Three proposed lower bounds for Ag²⁰⁺

In atomic units and in the continuum, 27 electrons around a fixed charge 47 have H = Σ (pᵢ²/2 − 47/rᵢ) + Σ 1/rᵢⱼ, with 351 pairs. E is the lowest energy.
Test these claims.
(a) The shells hold 2, 8, 17. Each electron is screened by those in lower shells and by half of the others in its own, so E ≥ −2·46.5²/2 − 8·41.5²/8 − 17·29²/18.
(b) Two electrons in the bare 1s orbital repel by at least 752/35, from ⟨r₁₂⟩ = 35/752. Adding that to the bare shells, E ≥ −(2209/2)·(2 + 8/4 + 17/9) + 752/35.
(c) 1/rᵢⱼ ≥ 1/(rᵢ + rⱼ) ≥ (1/rᵢ + 1/rⱼ)/4 reduces the nuclear charge by 26/4, and filling shells gives E ≥ −40.5²·(2 + 8/4 + 17/9)/2.

Final and intermediate bounds are rounded outwards (lower ones down, upper ones up) unless marked otherwise. Gaps come from the printed bounds.

1. A trial state. For this bound, take the filling 1s² 2p⁶ 2s² 3d¹⁰ 3s² 3p⁵, which needn't be the atom's own. Average over determinants and drop exchange. By Newton's theorem each pair repels by at most ⟨1/r⟩ of its later member, so each subshell sees a point charge Z* and can be hydrogenic. Within a nodeless one there is a further factor 1 − C(4n, 2n)/16ⁿ, at most 5/8 for 1s, 0.73 for 2p and 0.78 for 3d. Some combination of hydrogenic 2p and 3p is orthogonal to the 2p already chosen, and serves as 3p with energy at most −Z*²/18; likewise for 2s and 3s.
1s²: Z* = 47 − 5/16 = 46.6875, energy −2·46.6875²/2 ≤ −2179
2p⁶: Z* = 47 − 2 − 2.5·0.73 = 43.175, energy −6·43.175²/8 ≤ −1398
2s²: Z* = 47 − 8 − 0.5 = 38.5, energy −2·38.5²/8 ≤ −370
3d¹⁰: Z* = 47 − 10 − 4.5·0.78 = 33.49, energy −10·33.49²/18 ≤ −623
3s²: Z* = 47 − 20 − 0.5 = 26.5, energy −2·26.5²/18 ≤ −78
3p⁵: Z* = 47 − 22 − 2 = 23, energy −5·23²/18 ≤ −146
The sum gives E ≤ −4794.

2. A bound that holds. Without repulsion the levels −2209/(2n²) fill as 2, 8, 17, so E ≥ −(2209/2)·(2 + 8/4 + 17/9) = −117077/18 ≥ −6505.

3. The claims.
(a) comes to −4679 (rounded down), and is false: the trial state lies at least 115 below it. Newton's theorem makes that the most screening, not the least, so the number is an upper bound.
(b) comes to −6483 (rounded down), and is sound. Bazley's projection gives Σ 1/rᵢⱼ ≥ (752/35)n↑n↓ for the 1s occupations, and avoiding it by a move to n = 3 costs 8836/9.
(c) comes to about −4830, which the bounds here don't decide, though a numerical estimate of E, −5020 (uncertified), is below it. The argument fails. The second inequality is reversed: at the radii 1/47 and 9/47 its sides are 4.70 and 13.1.

Result: −6483 ≤ E ≤ −4794. Relative to the trial state's total binding, 4794, the gaps are 35.7% (no repulsion) and 35.2% (claim (b)).